The quadrupole polarizability of a confined Coulomb centre, in two dimensions

One particle moves in the 2D continuum with H = −½∇² + V and V = 6/(1 − r)² − 2/(r(1 − r)) for r < 1, with a hard wall at r = 1. The positive function ψ = (1 − r)⁴ solves Hψ = Eψ with E = 0, and so is the ground state. For W = r² cos 2φ, bound α = 2⟨Wψ|(H − E)⁻¹|Wψ⟩/⟨ψ|ψ⟩ from both sides, using only averages in ψ. Bounds are rounded outwards. Widths are taken from the printed bounds; other table entries, intermediate steps and diagnostics use unrounded values.

As an exception, percentages come from the printed numbers.

The density ψ² has ⟨r²⟩ = 1/22, ⟨r³⟩ = 2/143, ⟨r⁴⟩ = 5/1001, ⟨r⁵⟩ = 2/1001 and ⟨r⁶⟩ = 1/1144. With u = rψ′/ψ, ⟨u²r²⟩ = 20/77, ⟨u²r³⟩ = 120/1001 and ⟨u²r⁴⟩ = 60/1001, and by parts ⟨2urᵏ⟩ = −(k + 2)⟨rᵏ⟩. The angular factor Y = cos 2φ has mean square 1/2, and −r²∇²Y = 4Y.

For a trial response Fψ, the energy above E is ½⟨|∇F|²⟩, so Hylleraas's principle reads α ≥ ⟨4FW − |∇F|²⟩. With F = f(r)Y this is (1/2)⟨4fr² − f′² − 4f²/r²⟩. The best multiple of r² gives Kirkwood's α ≥ (1/2)×(10/1001)²/(4/11) = 25/182182 ≈ 0.0001372. Adding r³ gives the matrix [4/11, 20/143; 20/143, 5/77] and source v = (10/1001, 4/1001), so f = 9r²/406 + 2r³/145 and α ≥ (1/2)×(281/1016015) = 281/2032030 ≈ 0.00013828.

From above, take any flow J that carries the induced charge, −∇·(ψ²J) = 2ψ²W. Then ⟨4FW − |∇F|²⟩ = ⟨|J|² − |J − ∇F|²⟩, so α ≤ ⟨|J|²⟩ (Thomson's principle), with no need for a gap. For J = aY r̂ + br∇Y, any a(r) fixes 4b = 2r³ + ra′ + (1 + 2u)a, and α ≤ (1/2)⟨a² + 4b²⟩. A purely angular flow gives α ≤ (1/2)⟨r⁶⟩ = 1/2288 ≈ 0.0004371. For a = cr, the bound is (1/8)[1/286 − 2×(40/1001)c + Bc²], with B = 4×(20/77) − 8×(1/22) = 52/77. At c = 10/169 it is α ≤ 383/2706704 ≈ 0.0001416. Two terms have B = [52/77, 270/1001; 270/1001, 125/1001] and the source 4v, so a = 17r/290 + r²/725 and α ≤ 1643/11611600 ≈ 0.00014150.

With n terms on each side (powers 2, 3, 4, 5, … in f, and one lower in a):
n | ms | α ≥ | α ≤ | width/α
1 | 0.4 | 0.0001372 | 0.0001416 | 3.2%
2 | 0.8 | 0.0001382 | 0.0001415 | 2.4%
3 | 2 | 709/5109104 | 709/5109104 | 0

The bounds meet, so J = ∇F and α is exact. Kirkwood's value, 25/182182, is 1.1% too low. Read backwards with the last row, Unsöld's α ≤ 2⟨W²⟩/Δ limits the gap Δ from E to this channel's spectrum to at most 36.00.